Building the Kantorovich potential of three electrons on 12 sites of a triangular lattice

A finite lattice model has three electrons, at most one per site. Along two unit vectors at 60°, the sites are A (3,0), B (2,1), C (5,1), D (2,2), E (3,2), F (4,2), G (5,2), H (1,3), J (2,3), K (3,3), L (0,4), M (1,4):

    A
   B     C
    D E F G
   H J K
  L M

The Coulomb pair energy 36/r is rounded to w = 36, 21, 18, 14, 12, 10, 10, 8 at squared distances r² = 1, 3, 4, 7, 9, 12, 13, 19. The mean occupations are ρ = A 0.1, B 0.1, C 0.2, D 0.2, E 0.6, F 0.7, G 0.2, H 0.1, J 0.3, K 0.3, L 0.1, M 0.1. A plan is a mixture of configurations (lists of occupied sites) with these means, and V is the least mean repulsion of any plan. No quantum state with these occupations has less.

The pair energies are
   B  C  D  E  F  G  H  J  K  L  M
A 36 14 21 18 14 10 14 14 12 10 10
B    12 36 21 14 10 21 18 14 14 14
C       14 21 36 36 10 14 18  8 10
D          36 18 12 36 36 21 18 21
E             36 18 21 36 36 14 18
F                36 14 21 36 10 14
G                   10 14 21  8 10
H                      36 18 36 36
J                         36 21 36
K                            14 21
L                               36

Given any potential u on the sites, call a configuration's repulsion minus its sum of u its net energy. If c is the lowest of the 220 net energies, averaging gives V ≥ c + Σ u_i ρ_i. Start from u = 0. The lowest configuration is AGL, so V ≥ c = 10 + 10 + 8 = 28.

If every lowest configuration has at most k electrons in a set S, but ρ(S) > k, raising u on S by δ gains δ(ρ(S) − k), until a fuller configuration ties. Each step scans many sets for an S with a large gain. It lists the configurations that are lowest, then one that ties with them soonest and its present net energy.
1. S = CDEFGJK has ρ = 2.5 but gets 1 from AGL. AGJ has 2 there, at 38, so δ = 10. Now u = (0, 0, 10, 10, 10, 10, 10, 0, 10, 10, 0, 0), c = 18, V ≥ 43.
2. S = EFJK has ρ = 1.9 but gets at most 1 from AGJ, AGL, DGL. AFJ has 2 there, at 49 − 10 − 10 = 29, so δ = 11. Now u = (0, 0, 10, 10, 21, 21, 10, 0, 21, 21, 0, 0), c = 7, V ≥ 52.9.
3. S = EFK has ρ = 1.6 but gets at most 1 from AFJ, AGJ. EFL has 2 there, at 60 − 21 − 21 = 18, so δ = 11. Now u = (0, 0, 10, 10, 32, 32, 10, 0, 21, 32, 0, 0), c = −4, V ≥ 59.5.
4. S = CDEFGHJKM has ρ = 2.7 but gets 2 from AFJ, EFL, FKL. CDK has 3 there, at 53 − 10 − 10 − 32 = 1, so δ = 5. Now u = (0, 0, 15, 15, 37, 37, 15, 5, 26, 37, 0, 5), c = −14, V ≥ 63.
5. S = BCDEFGHJ has ρ = 2.4 but gets at most 2 from AFJ, CDK, CEK, DFK, EFL, EGK, FKL. BFJ has 3 there, at 53 − 37 − 26 = −10, so δ = 4. Now u = (0, 4, 19, 19, 41, 41, 19, 9, 30, 37, 0, 5), c = −22, V ≥ 64.6.
6. S = ABCDEFG has ρ = 2.1 but gets 2 from AFJ, BFJ, CDK, CEK, DFK, EFL, EGJ, EGK. BEF has 3 there, at 71 − 4 − 41 − 41 = −15, so δ = 7. Now u = (7, 11, 26, 26, 48, 48, 26, 9, 30, 37, 0, 5), c = −36, V ≥ 65.3.
7. S = CFGHM has ρ = 1.3 but gets 1 from AFJ, BEF, BEG, BFJ, CDK, CEK, DFK, EFL, EGJ, EGK. DFG has 2 there, at 66 − 26 − 48 − 26 = −34, so δ = 2. Now u = (7, 11, 28, 26, 48, 50, 28, 11, 30, 37, 0, 7), c = −38, V ≥ 65.9.
8. S = M has ρ = 0.1 but gets none from AFJ, BEF, BEG, BFJ, CDK, CEK, DFG, DFK, EFH, EFL, EGH, EGJ, EGK. EFM has 1 there, at 68 − 48 − 50 − 7 = −37, so δ = 1. Now u = (7, 11, 28, 26, 48, 50, 28, 11, 30, 37, 0, 8), c = −38, V ≥ 66.

The lowest configurations can now be mixed into ρ, and such a plan attains the bound:
probability | configuration | repulsion | sum of u
0.2 | CEK | 21 + 18 + 36 = 75 | 113
0.1 | AFJ | 14 + 14 + 21 = 49 | 87
0.1 | BFJ | 14 + 18 + 21 = 53 | 91
0.1 | DFG | 18 + 12 + 36 = 66 | 104
0.1 | DFK | 18 + 21 + 36 = 75 | 113
0.1 | EFH | 36 + 21 + 14 = 71 | 109
0.1 | EFL | 36 + 14 + 10 = 60 | 98
0.1 | EFM | 36 + 18 + 14 = 68 | 106
0.1 | EGJ | 18 + 36 + 14 = 68 | 106
Hence V = 0.2·75 + 0.1·49 + 0.1·53 + 0.1·66 + 0.1·75 + 0.1·71 + 0.1·60 + 0.1·68 + 0.1·68 = 66, which is 32.02 below the mean field, Σ_{i<j} w_ij ρ_i ρ_j = 98.02. Relative to that 32.02, the gap was 119% initially, 41% after step 2, 9.4% after step 4, 2.2% after step 6 and 0.31% after step 7.

A state with this density exceeds V by its mean net energy above c. The next configurations are AEF (1 above), AEG (1 above), CFJ (1 above), DGK (1 above), FGJ (1 above) and CDF (2 above), which ties with three others. So any state with this density, quantum or classical, whose repulsion is at most 66.1 has at least 90% of its probability on the 15 lowest ones.